Conditions for an energy difference from 2-RDM bounds: 4 electrons in 5 orbitals of the molecule BC=C1BC1C with its B1–C2–C3–C5 dihedral at 150°

The molecule C₄H₈B₂ (SMILES BC=C1BC1C, with its heavy atoms numbered from the left), turned about its C2–C3 bond so that the dihedral B1–C2–C3–C5 is 150° (from 175°). Bond lengths in Å: C2–C3 1.34; C3–B4 1.50. We keep 4 electrons in 5 delocalized RHF/6-31G orbitals, named by their main parts, and freeze the other 38. Filled in the mean field: 1 = σ(C3–B4), 2 = π(C2–C3). Empty: 3 = p(B4) − π*(C2–C3), 4 = p(B4) + π*(C2–C3), 5 = σ*(C3–B4).

H = Σ h_pq E_pq + ½ Σ (pq|rs)(E_pq E_rs − δ_qr E_ps), where E_pq = a_p†a_q + b_p†b_q, and a and b annihilate up and down electrons. Our bounds are for this finite model, defined by these rounded integrals, with h_pq = h_qp, (pq|rs) = (qp|rs) = (rs|pq) and all others zero. Repulsion integrals under 6 were replaced by their mean field. All energies are in millihartree.
h11 = −1969, h22 = −1492, h33 = −1134, h44 = −1196, h55 = −1025, h12 = 11, h13 = −14, h15 = −191, h23 = −66, h24 = 188, h25 = −12, h34 = 92, h35 = −14, h45 = −11
(11|11) = 641, (11|22) = 357, (11|33) = 383, (11|44) = 421, (11|55) = 578, (22|22) = 412, (22|33) = 284, (22|44) = 403, (22|55) = 338, (33|33) = 385, (33|44) = 334, (33|55) = 392, (44|44) = 443, (44|55) = 415, (55|55) = 568
(12|12) = 21, (13|13) = 29, (14|14) = 20, (15|15) = 133, (23|23) = 50, (24|24) = 96, (25|25) = 10, (34|34) = 89, (35|35) = 24, (45|45) = 25
(11|12) = −11, (11|13) = 9, (11|15) = 56, (11|23) = 60, (11|24) = −93, (11|25) = 6, (11|34) = 10, (11|45) = 6, (22|15) = 71, (22|23) = −36, (22|24) = −16, (22|34) = −83, (22|35) = 7, (33|15) = −38, (33|23) = 30, (33|34) = 50, (44|15) = 71, (44|24) = −50, (44|34) = −52, (55|12) = −9, (55|13) = 9, (55|15) = 36, (55|23) = 60, (55|24) = −85, (55|25) = 6, (55|34) = 28
(12|13) = 19, (12|14) = −14, (12|23) = −6, (12|25) = 8, (12|34) = −7, (12|45) = −20, (13|14) = −6, (13|35) = −19, (13|45) = −21, (14|25) = −13, (14|35) = −9, (14|45) = 14, (15|23) = −10, (15|24) = −47, (15|34) = −63, (15|35) = 6, (23|24) = −50, (23|34) = 48, (24|34) = −10, (25|35) = 7, (25|45) = −8, (34|35) = −6, (35|45) = 9

Let Δ be the energy of the lowest doublet with 3 electrons less that of the lowest singlet with 4, which is an ionization energy within these orbitals. The difference of two lower bounds only estimates Δ. A rigorous window takes each lower bound against the other state's upper bound, so its width is the sum of the two gaps. Which conditions narrow it? The variational 2-RDM (two-electron reduced density matrix) lower bound, or bootstrap, is a semidefinite program. Its unknowns are the one- and two-body moments (expectation values), and it minimizes ⟨H⟩ under conditions that the true state meets. The moments that it finds, the minimizer, need not be those of any state. They can be taken real, and averaged over spin rotations. For an open shell, averaging over rotations makes the program smaller but the bound weaker. We start with the sum rules ⟨N⟩ = 4, ⟨E_pq N⟩ = 4⟨E_pq⟩ and ⟨S²⟩ = 0 for the singlet, or ⟨N⟩ = 3, ⟨E_pq N⟩ = 3⟨E_pq⟩ and ⟨S²⟩ = ¾ for the doublet, and with ⟨O†O⟩ ≥ 0 for every O that removes two electrons (the P condition), adds two (Q) or moves one (G). At each step we try further conditions, going on to larger ones, up to a limit, if none gains much. We shortlist them by their results, and from that list keep for both states the cheapest that narrows the window at least nine tenths as much as the best. Where a cost differs between the states we give the larger.

For orbital 1, say, α1 = a1†a1, β1 = b1†b1, α1′ = 1 − α1, n1 = E11, m1 = 2 − n1, S1 is its spin, and z1, s1 and d1 project on zero, single and double occupation. Numbers are computed in floating point unless they are called proved. Proved bounds are rounded outwards. Unproved energies and gains can be off by 1 in their last digit, as we round them so that they add up. Working uses the printed numbers, an expectation value given without working uses the unrounded moments, and a 0 may be a small number rounded.

The upper bounds come from trial states. Their main configurations are given as the number of electrons in each orbital, with their weights rounded down.
With 4 electrons, the lowest singlet eigenvector is at −4521.436, with 22000 95.8%, 20110 1.3%, 20020 1.0%, 20200 0.76%, 02002 0.50%, 11011 0.27%.
With 3 electrons, the lowest doublet eigenvector is at −4120.004, with 21000 97.8%, 11001 0.72%, 20100 0.66%, 01002 0.43%, 10011 0.12%, 02100 0.06%.
They put Δ at 401.432.

Step 1. P, Q and G leave gaps of 1.641 and 0.617. So the difference of the two lower bounds has an error of +1.024, and the window on Δ has width 2.258.

We look at the singlet. We show a few of the moments, rounded, in units of 10⁻⁴. We mostly pick ones that differ a lot from the trial state's, or that a test below depends on.
moment | meaning | trial state | minimizer
z1 | σ(C3–B4) empty | 59 | 75
m1m2 | holes in σ(C3–B4) times holes in π(C2–C3) | 43 | 124
m1n4 | holes in σ(C3–B4) times electrons in orbital 4 | 40 | 89
S1·S2 | spin correlation of σ(C3–B4) and π(C2–C3) | −12 | −14
S1·S4 | spin correlation of σ(C3–B4) and orbital 4 | 7 | 12
E51² | a pair from σ(C3–B4) to σ*(C3–B4) | −1444 | −1514
E41E52 | electrons from σ(C3–B4) to orbital 4 and from π(C2–C3) to σ*(C3–B4) | −36 | 234
Against the trial state, the minimizer changes the terms of H that move no electrons by +2.48. Among the others, it saves most on moving two electrons from σ(C3–B4) and π(C2–C3) to orbital 4 and σ*(C3–B4) (−1.03), then a pair from σ(C3–B4) to σ*(C3–B4) (−0.93), then a pair from σ(C3–B4) to orbital 3 (−0.85).
With K = n3 + n4 + n5 electrons excited, ⟨K(K − 1)⟩/⟨K⟩ would be 1 for double excitations alone. It is 1.02 in the trial state and 1.21 in the minimizer, whose excitations come in larger bunches.

To find the numbered tests, we scan thousands of simple inequalities at the minimizer, and pick a few that it breaks, favouring short ones with a large estimated gain.

(1) The spin of orbital 4 can couple to σ(C3–B4) only while that holds one electron, and S1·S4 is −¾ in a singlet and ¼ in a triplet. So S1·S4 ≤ ¼ s1.
⟨¼ s1 − S1·S4⟩ = ¼(25) − 12 = −5.75, which is impossible. The trial state gives 1.4. Mixing in 5.75/7.15 ≈ 80% of the trial state would repair it, so alone it can close at most that much of the gap.

(2) The spin of σ(C3–B4) can't pair fully with π(C2–C3) and σ*(C3–B4) at once. They have spin j ≤ 1, and its product with a spin ½ is at least −(j + 1)/2. So S1·(S2 + S5) ≥ −s1.
⟨s1 + S1·S2 + S1·S5⟩ = 25 + (−14) + (−17) = −6, which is impossible. The trial state gives 2.5. So alone it can close at most 6/8.5 ≈ 71% of the gap.

We look at the doublet.
moment | meaning | trial state | minimizer
d5 | σ*(C3–B4) doubly occupied | 44 | 47
S1·S2 | spin correlation of σ(C3–B4) and π(C2–C3) | −10 | −22
S2·S5 | spin correlation of π(C2–C3) and σ*(C3–B4) | 8 | 30
E51² | a pair from σ(C3–B4) to σ*(C3–B4) | −1312 | −1337
E41E52 | electrons from σ(C3–B4) to orbital 4 and from π(C2–C3) to σ*(C3–B4) | −71 | 12
Against the trial state, the minimizer changes the terms of H that move no electrons by +0.68. Among the others, it saves most on moving two electrons from σ(C3–B4) and π(C2–C3) to orbital 4 and σ*(C3–B4) (−0.50), then a pair from σ(C3–B4) to σ*(C3–B4) (−0.33), then an electron from σ(C3–B4) to σ*(C3–B4) (−0.23).

(3) W = S1·S5 − S2·S5 vanishes unless σ*(C3–B4) has an unpaired electron. If only orbital 1 has one too, W ≥ −¾, and if only 2 has, W ≥ −¼. If both have, W is 0 in the quartet and ±½√3 in the doublets. So, rounding down, W ≥ −⅞ s5.
⟨⅞ s5 + S1·S5 − S2·S5⟩ = ⅞(85) + (−59) − 30 ≈ −14.6, which is impossible. The trial state gives 5.9. So alone it can close at most 14.6/20.5 ≈ 71% of the gap.

Erdahl's T2 condition is ⟨O†O + OO†⟩ ≥ 0 for any sum O of products of a creator followed by two annihilators. The three-body terms cancel. T2′ extends T2 by letting each of its two squares add its own single annihilators, on any of the same orbitals, to O. Three sets in braces give the orbitals for each of O's three factors. We can ask that a few orbitals have a positive reduced density matrix, with only the electron numbers and spins that the other orbitals can complete. Its higher moments are new unknowns, shared with any other condition on those orbitals.
A condition's cost is its number of Lagrange multipliers: one for an equation or inequality, and r(r + 1)/2 for each spin block with r rows, which makes 1000 for P, Q and G. Its gain is the rise in the bound when we add it and solve again.
To search for good orbitals for a type of condition, we estimate the gains of many choices for one state, solve with up to three of the most promising, and list the best for that state. Other candidates may just take the orbitals of a numbered test. In all we solve with 15 conditions, and list 9.
condition | cost | singlet's gain | doublet's gain | error | width
(2) alone | 1 | 0.041 | 0.002 | +0.985 | 2.215
(1) alone | 1 | 0.044 | 0.000 | +0.980 | 2.214
(3) alone | 1 | 0.000 | 0.039 | +1.063 | 2.219
density matrix of {1,4} | 15 | 0.044 | 0.000 | +0.980 | 2.214
T2′ on {1}†{1}{4} | 22 | 0.007 | 0.000 | +1.017 | 2.251
(2) for every choice of orbitals | 30 | 0.047 | 0.002 | +0.979 | 2.209
(3) for every choice of orbitals | 60 | 0.031 | 0.039 | +1.032 | 2.188
density matrix of {1,2,5} | 91 | 0.369 | 0.309 | +0.964 | 1.580
T2 on {1,2,4}†{1}{4,5} | 99 | 0.255 | 0.030 | +0.799 | 1.973
We keep the density matrix of {1,2,5}, and the gaps become 1.272 and 0.308.

Step 2. The singlet has the larger gap.
moment | meaning | trial state | minimizer
m1m2 | holes in σ(C3–B4) times holes in π(C2–C3) | 43 | 102
m1n3 | holes in σ(C3–B4) times electrons in orbital 3 | 29 | 81
m1n5 | holes in σ(C3–B4) times electrons in σ*(C3–B4) | 244 | 276
E31² | a pair from σ(C3–B4) to orbital 3 | −441 | −758
E51² | a pair from σ(C3–B4) to σ*(C3–B4) | −1444 | −1498

T1 is like T2, but for products of three annihilators. The negative eigenvalues of the whole T1 matrix, over spin orbitals, add up to −214 in those units, with most weight on products of the orbitals 124 (12%), 123 (11%), 125 (10%) and 135 (9%). Those of T2 add up to −1271, led by 2†15 (5%), 1†15 (4%), 5†24 (4%) and 3†15 (4%).

(4) This tests the amplitude for moving two electrons from σ(C3–B4) and orbital 3 to π(C2–C3) and σ*(C3–B4) with the T1 operators u = a1b3a5, v = a1a3b5 and w = a2a5b5, writing (u,v) for ⟨u†v + vu†⟩.
(u,u) = ⟨α1β3α5 + α1′β3′α5′⟩ = ⟨½ m1 − ¼ m1n3 − ¼ m1n5 + ¼ n3n5 − ⅓ S1·S3 + ⅓ S1·S5 − ⅓ S3·S5⟩ = ½(176) − ¼(81) − ¼(276) + ¼(27) − ⅓(−6) + ⅓(−15) − ⅓(6) = 0.5
(v,v) = ⟨α1α3β5 + α1′α3′β5′⟩ = ⟨½ m1 − ¼ m1n3 − ¼ m1n5 + ¼ n3n5 + ⅓ S1·S3 − ⅓ S1·S5 − ⅓ S3·S5⟩ = ½(176) − ¼(81) − ¼(276) + ¼(27) + ⅓(−6) − ⅓(−15) − ⅓(6) = 6.5
(w,w) = ⟨α2α5β5 + α2′α5′β5′⟩ = ⟨½ m2 + d5 − ½ m2n5⟩ = ½(696) + 58 − ½(78) = 367
(u,v) = ⟨−a3†b5†b3a5⟩ = ⟨⅔ S3·S5⟩ = ⅔(6) = 4
(u,w) = ⟨−a2†b5†b3a1⟩ = ⟨−⅓ E21E53 − ⅙ E51E23⟩ = −⅓(−104) − ⅙(10) = 33
(v,w) = ⟨a2†a5†a3a1⟩ = ⟨⅙ E21E53 − ⅙ E51E23⟩ = ⅙(−104) − ⅙(10) = −19
For O = 9u − 4v − w, (O,O) = 81(0.5) + 16(6.5) + 367 − 72(4) − 18(33) + 8(−19) = −522.5, which is impossible. The trial state gives 485.

Braces limit O to some orbitals.
We solve with 15 conditions, and list 7.
condition | cost | singlet's gain | doublet's gain | error | width
(4) with any coefficients | 6 | 0.068 | 0.000 | +0.896 | 1.512
T1 on {5}{1,2}{3,5} | 24 | 0.071 | 0.000 | +0.893 | 1.509
T2′ on {1,2} | 81 | 0.000 | 0.000 | +0.964 | 1.580
density matrix of {2,3,4} | 91 | 0.243 | 0.042 | +0.763 | 1.295
T2 on {1,2,5}†{1}{4,5} | 99 | 0.253 | 0.000 | +0.711 | 1.327
T2 on {1,5}†{1,5}{2,4} | 172 | 0.318 | 0.029 | +0.675 | 1.233
T1 on {1,2,3,4} | 220 | 0.245 | 0.000 | +0.719 | 1.335
We keep T2 on {1,5}†{1,5}{2,4}, and the gaps become 0.954 and 0.279.

Step 3. The singlet has the larger gap.
moment | meaning | trial state | minimizer
m1m2 | holes in σ(C3–B4) times holes in π(C2–C3) | 43 | 84
m1n3 | holes in σ(C3–B4) times electrons in orbital 3 | 29 | 79
m1n5 | holes in σ(C3–B4) times electrons in σ*(C3–B4) | 244 | 261
E31² | a pair from σ(C3–B4) to orbital 3 | −441 | −738
E41E52 | electrons from σ(C3–B4) to orbital 4 and from π(C2–C3) to σ*(C3–B4) | −36 | 100

(5) An odd number of electrons in σ(C3–B4) and orbital 3 leaves a net spin. With Y = m1 − n3 − 2 n5 + 1 and T = S1 + S3, Y + 2Tz is odd, so its square is at least 1, and averaging over rotations gives 3Y² + 4T² ≥ 3.
⟨Y²⟩ = ⟨1 + 3 m1 − n3 + 2 z1 + 2 d3 + 8 d5 − 2 m1n3 − 4 m1n5 + 4 n3n5⟩ = 10000 + 3(176) − 328 + 2(71) + 2(91) + 8(54) − 2(79) − 4(261) + 4(14) = 9810
⟨T²⟩ = ⟨¾ s1 + ¾ s3 + 2 S1·S3⟩ = ¾(35) + ¾(145) + 2(−3) = 129
⟨3Y² + 4T² − 3⟩ = 3(9810) + 4(129) − 30000 = −54, which is impossible. The trial state gives 75. So alone it can close at most 54/129 ≈ 42% of the gap.

(6) This tests the amplitude for moving an electron from σ(C3–B4) to orbital 3 with the T1 operators u = a1b3a5, v = a1b1a5 and w = a1b2a5.
(u,u) = ⟨α1β3α5 + α1′β3′α5′⟩ = ⟨½ m1 − ¼ m1n3 − ¼ m1n5 + ¼ n3n5 − ⅓ S1·S3 + ⅓ S1·S5 − ⅓ S3·S5⟩ = ½(176) − ¼(79) − ¼(261) + ¼(14) − ⅓(−3) + ⅓(−17) − ⅓(2) ≈ 1.2
(v,v) = ⟨α1β1α5 + α1′β1′α5′⟩ = ⟨½ n5 + z1 − ½ m1n5⟩ = ½(144) + 71 − ½(261) = 12.5
(w,w) = ⟨α1β2α5 + α1′β2′α5′⟩ = ⟨½ n5 + ¼ m1m2 − ¼ m1n5 − ¼ m2n5 − ⅓ S1·S2 + ⅓ S1·S5 − ⅓ S2·S5⟩ = ½(144) + ¼(84) − ¼(261) − ¼(57) − ⅓(−14) + ⅓(−17) − ⅓(5) ≈ 10.8
(u,v) = ⟨−b3†b1α1′ + b3†b1α5⟩ = ⟨−½ E31m1 + ⅓ E31n5 + ⅙ E51E35⟩ = −½(11) + ⅓(−3) + ⅙(0) = −6.5
(u,w) = ⟨−b3†b2α1′ + b3†b2α5⟩ = ⟨−⅓ E32m1 + ⅓ E32n5 + ⅙ E31E12 + ⅙ E52E35⟩ = −⅓(−1) + ⅓(−10) + ⅙(−17) + ⅙(2) = −5.5
(v,w) = ⟨−b2†b1α1′ + b2†b1α5⟩ = ⟨−½ E21m1 + ⅓ E21n5 + ⅙ E51E25⟩ = −½(−2) + ⅓(3) + ⅙(−1) ≈ 1.8
For O = 4u + v + w, (O,O) = 16(1.2) + 12.5 + 10.8 + 8(−6.5) + 8(−5.5) + 2(1.8) ≈ −50, which is impossible. The trial state gives 65.

We solve with 23 conditions, and list 10. From a long list like this one we also drop some at random, but never the best of all for that state.
condition | cost | singlet's gain | doublet's gain | error | width
(5) alone | 1 | 0.017 | 0.000 | +0.658 | 1.216
(6) with any coefficients | 6 | 0.035 | 0.000 | +0.640 | 1.198
T2′ on {1,2} | 81 | 0.000 | 0.000 | +0.675 | 1.233
density matrix of {2,3,4} | 91 | 0.254 | 0.034 | +0.455 | 0.945
density matrix of {1,3,5} | 91 | 0.161 | 0.000 | +0.514 | 1.072
(6) for every choice of orbitals | 120 | 0.029 | 0.000 | +0.646 | 1.204
T2 on {2,3,5}†{2}{1,3,4} | 216 | 0.131 | 0.000 | +0.544 | 1.102
T1 on {1,2,3,4} | 220 | 0.287 | 0.000 | +0.388 | 0.946
density matrix of {1,2,3,4} | 475 | 0.634 | 0.214 | +0.255 | 0.385
T2 on {1,5}†{1,2,3,4}{1,2,3,4} | 606 | 0.219 | 0.000 | +0.456 | 1.014
We keep the density matrix of {1,2,3,4}, and the gaps become 0.320 and 0.065.

Step 4. The singlet has the larger gap.
moment | meaning | trial state | minimizer
m1 | holes in σ(C3–B4) | 152 | 158
m2 | holes in π(C2–C3) | 677 | 686
m1m2 | holes in σ(C3–B4) times holes in π(C2–C3) | 43 | 52
E51² | a pair from σ(C3–B4) to σ*(C3–B4) | −1444 | −1463
E51E42 | electrons from σ(C3–B4) to σ*(C3–B4) and from π(C2–C3) to orbital 4 | 915 | 938

We solve with 18 conditions, and list 7.
condition | cost | singlet's gain | doublet's gain | error | width
density matrix of {1,4,5} | 91 | 0.018 | 0.001 | +0.238 | 0.366
T2 on {4,5}†{5}{1,2,3,4} | 172 | 0.023 | 0.000 | +0.232 | 0.362
density matrix of {1,2,4,5} | 475 | 0.275 | 0.060 | +0.040 | 0.050
T2′ on {1,4,5} | 606 | 0.002 | 0.000 | +0.253 | 0.383
T2′ on {4,5}†{1,2}{3,4,5} | 673 | 0.043 | 0.000 | +0.212 | 0.342
all of T1 | 875 | 0.196 | 0.011 | +0.070 | 0.178
T2 on {2,3,4,5}†{2,5}{1,3,5} | 1200 | 0.084 | 0.000 | +0.171 | 0.301
We keep the density matrix of {1,2,4,5}, and the gaps become 0.045 and 0.005.

For comparison, P, Q and G would leave 0.205 and 0.342 with all of T1 at a cost of 875, or 0.009 and 0.002 with all of T2′ at a cost of 10455.

For the member of the multiplet with Sz = S, which S₊ annihilates, instead of the average over rotations, P, Q and G alone would cost 2795 and leave an energy gap of 0.029 for the doublet.

For the conditions that we kept, the Lagrange multipliers write H as a constant plus terms with nonnegative expectation values (a sum-of-squares certificate, too long to print). Rounding them and the trial states, checking in exact arithmetic and rounding the result outwards proves −4521.481 ≤ E(singlet) ≤ −4521.435 and −4120.009 ≤ E(doublet) ≤ −4120.003.
So 401.426 ≤ Δ ≤ 401.478.